A conformal image of the disc, of degree 6

The region is the image of |z| < 1 under f = z + z²/2 + z³/6 + z⁴/8 + z⁵/10 + z⁶/24. Bound the lowest eigenvalue λ of the continuum −∇² with a hard wall.

Bounds are rounded outwards (lower ones down, upper ones up). Gaps and percentages come from the printed bounds.

Here f′ = 1 + z + z²/2 + z³/2 + z⁴/2 + z⁵/4. As (1 − z)f′ = 1 − z²/2 − z⁵/4 − z⁶/4 has a positive real part, f is close-to-convex and so one-to-one (Kaplan). Pulled back to the disc, with z = r exp(iθ), the problem is −∇²ψ = λ|f′|²ψ. The area is π(1 + 1/2 + 1/12 + 1/16 + 1/20 + 1/96) ≤ 1.70625π, so with j = 2.4048255…, Faber–Krahn gives λ ≥ j²/1.70625 ≥ 3.389. The trial state 1 − r² gives λ ≤ 1/(1/6 + 1/24 + 1/240 + 1/480 + 1/840 + 1/5376) ≤ 4.631. The torsion function solves −∇²w₁ = |f′|² term by term:

source | term of w₁ | ∫source×w₁/π
1 | (1 − r²)/4 | 159/896
r² | (1 − r⁴)/16 | 0.061733
r⁴/4 | (1 − r⁶)/144 | 0.007921
r⁶/4 | (1 − r⁸)/256 | 0.004838
r⁸/4 | (1 − r¹⁰)/400 | 0.003268
r¹⁰/16 | (1 − r¹²)/2304 | 0.000589
2r × cos θ | (r − r³)/4 × cos θ | 13/224
r³ × cos θ | (r − r⁵)/24 × cos θ | 0.014875
r⁵/2 × cos θ | (r − r⁷)/96 × cos θ | 0.004540
r⁷/2 × cos θ | (r − r⁹)/160 × cos θ | 0.003065
r⁹/4 × cos θ | (r − r¹¹)/480 × cos θ | 0.001105
r² × cos 2θ | (r² − r⁴)/12 × cos 2θ | 0.006498
r⁴ × cos 2θ | (r² − r⁶)/32 × cos 2θ | 0.003995
r⁶/2 × cos 2θ | (r² − r⁸)/120 × cos 2θ | 0.001355
r⁸/4 × cos 2θ | (r² − r¹⁰)/384 × cos 2θ | 0.000490
r³ × cos 3θ | (r³ − r⁵)/16 × cos 3θ | 5/1792
r⁵ × cos 3θ | (r³ − r⁷)/40 × cos 3θ | 0.001886
r⁷/4 × cos 3θ | (r³ − r⁹)/288 × cos 3θ | 0.000340
r⁴ × cos 4θ | (r⁴ − r⁶)/20 × cos 4θ | 0.001131
r⁶/2 × cos 4θ | (r⁴ − r⁸)/96 × cos 4θ | 0.000406
r⁵/2 × cos 5θ | (r⁵ − r⁷)/48 × cos 5θ | 1/8064

The last column adds up to m₁ ≤ 0.35645. The disc with the same torsional rigidity πm₁ has a lower level (Kohler-Jobin), so λ ≥ j²/√(8m₁) ≥ 3.4247. Iterate −∇²wₙ₊₁ = |f′|²wₙ exactly, with mₙ = ∫|f′|²wₙ/π and m₀ = area/π. Then wₙ has the energy m₂ₙ₋₁/m₂ₙ, an upper bound, and the variance m₂ₙ₋₂/m₂ₙ − (m₂ₙ₋₁/m₂ₙ)². From below, Payne–Rayner's (∫ψ)² ≥ (4π/λ)∫ψ² gives λ²ⁿ⁺¹ ≥ 4/m₂ₙ, and Temple can use λ₂ ≥ 6.77, twice Faber–Krahn's bound (Krahn–Szegő).

n | m₂ₙ₋₁ | m₂ₙ | variance | Payne–Rayner | Temple | upper | Temple's gap/upper | time so far
1 | 0.3564404 | 0.09976494 | 4.338 | 3.4226 | 2.216 | 3.573 | 38% | 3 ms
2 | 0.02882575 | 0.008372004 | 0.061 | 3.4343 | 3.424 | 3.4432 | 0.56% | 20 ms
3 | 0.002433798 | 0.0007076459 | 0.00208 | 3.4358 | 3.43866 | 3.43929 | 0.018% | 70 ms

The best mixtures of the first two, three and four iterates put λ in [3.4310, 3.4398], [3.439123, 3.439146] and [3.439144, 3.439145]. Against the last upper bound, Faber–Krahn is 1.5% too low, and Kohler-Jobin 0.42%.